A one-dimensional cluster A₂B with contact forces

The real line holds two bosons A of mass 4 and one particle B of mass 1. H = Σpᵢ²/2mᵢ + Σgᵢⱼδ(xᵢ − xⱼ) over three pairs (ħ = 1), where g(AA) = −1 and g(AB) = −2. Is A₂B stable, and where is the bottom E of its spectrum?

Decimal bounds, including those on the margin of stability, are rounded outwards (lower ones down, upper ones up). Percentages come from the printed bounds.

A pair of reduced mass μ has the cusp exp(−κ|x|), with κ = −μg: κ(AA) = 1 × 2 = 2 and κ(AB) = 2 × 4/5 = 8/5. So A₂ is bound at −½ × 2 × 1 = −1 and AB is bound at −½ × 8/5 × 2 = −8/5.

Hall–Post: the internal kinetic energy is the sum of the pairs' relative ones with weights (mᵢ + mⱼ)/9, and each weight divides that pair's energy. That gives E ≥ −1/(8/9) − 2 × (8/5)/(5/9) = −1377/200 = −6.8850.

Barta: E is at least the least Hψ/ψ of any positive ψ. The product ψ of the three cusps cancels every δ, and decays in each gap at the rate a = Σκ of the pairs spanning it. With vᵢ = −∂ᵢ ln ψ/mᵢ, the two orderings up to reflection have
ordering | a | v | Hψ/ψ = −Σ½mv² | probability
AAB | 18/5, 16/5 | −9/10, 1/10, 16/5 | −81/50 − 1/50 − 128/25 = −169/25 | 9/13
ABA | 18/5, 18/5 | −9/10, 0, 9/10 | −81/50 − 81/50 = −81/25 | 4/13
The least value, in AAB, proves E ≥ −169/25 = −6.7600. The probabilities go as 1/Πa, halved for ABA with no separate mirror image, and averaging gives E ≤ −369/65 ≤ −5.6769.

The v need not be a gradient. Squaring ∂ᵢ + mᵢvᵢ proves E ≥ −max Σ½mv² whenever the separation speeds of two neighbours, before and after their exchange, add up to at least −2g: 2 for AA and 4 for AB. The optimum rounds to this, with v reversed and negated in mirror images.
ordering | v | Σ½mv²
AAB | −0.87, 0.13, 2.92 | 5.8108
ABA | −1.21, 0, 1.21 | 5.8564
In AAB, for instance, AA has 2 × 1 = 2 and AB has 2.79 + 1.21 = 4 with ABA. Hence E ≥ −5.8564.

For an upper bound, let the rate in a gap depend freely on the two groups that it separates: a = 3.9 for A–AB and 3 for B–A₂.
ordering | probability | v | Σ½mv² | contacts Σga
AAB | 0.7222 | −0.975, 0.225, 3 | 6.503 | −3.9 − 6 = −9.9
ABA | 0.2778 | −0.975, 0, 0.975 | 3.803 | −7.8 − 7.8 = −15.6
The unrounded entries give E ≤ −5.7308, and sums of 3, 8 and 24 such functions, with identical particles told apart and then symmetrized, give −5.7473, −5.7554 and −5.7564 (0.66 s).

Against E ≤ −5.7564, relative gaps are 20% for Hall–Post, 17% for Barta and 1.1% for the unrounded v, whose bound is −5.8214 (7 ms). Uncertified, the optimum's multipliers (and the trial state) give probability 0.767 (0.735) to AAB and 0.233 (0.265) to ABA, while ⟨δ⟩ is 2.66 (2.76) for AA and 2.25 (2.19) for AB.

Thresholds are −8/5 for A + AB and −1 for B + A₂. So A₂B is stable, by at least 4.1564 and at most 4.2214, against A + AB.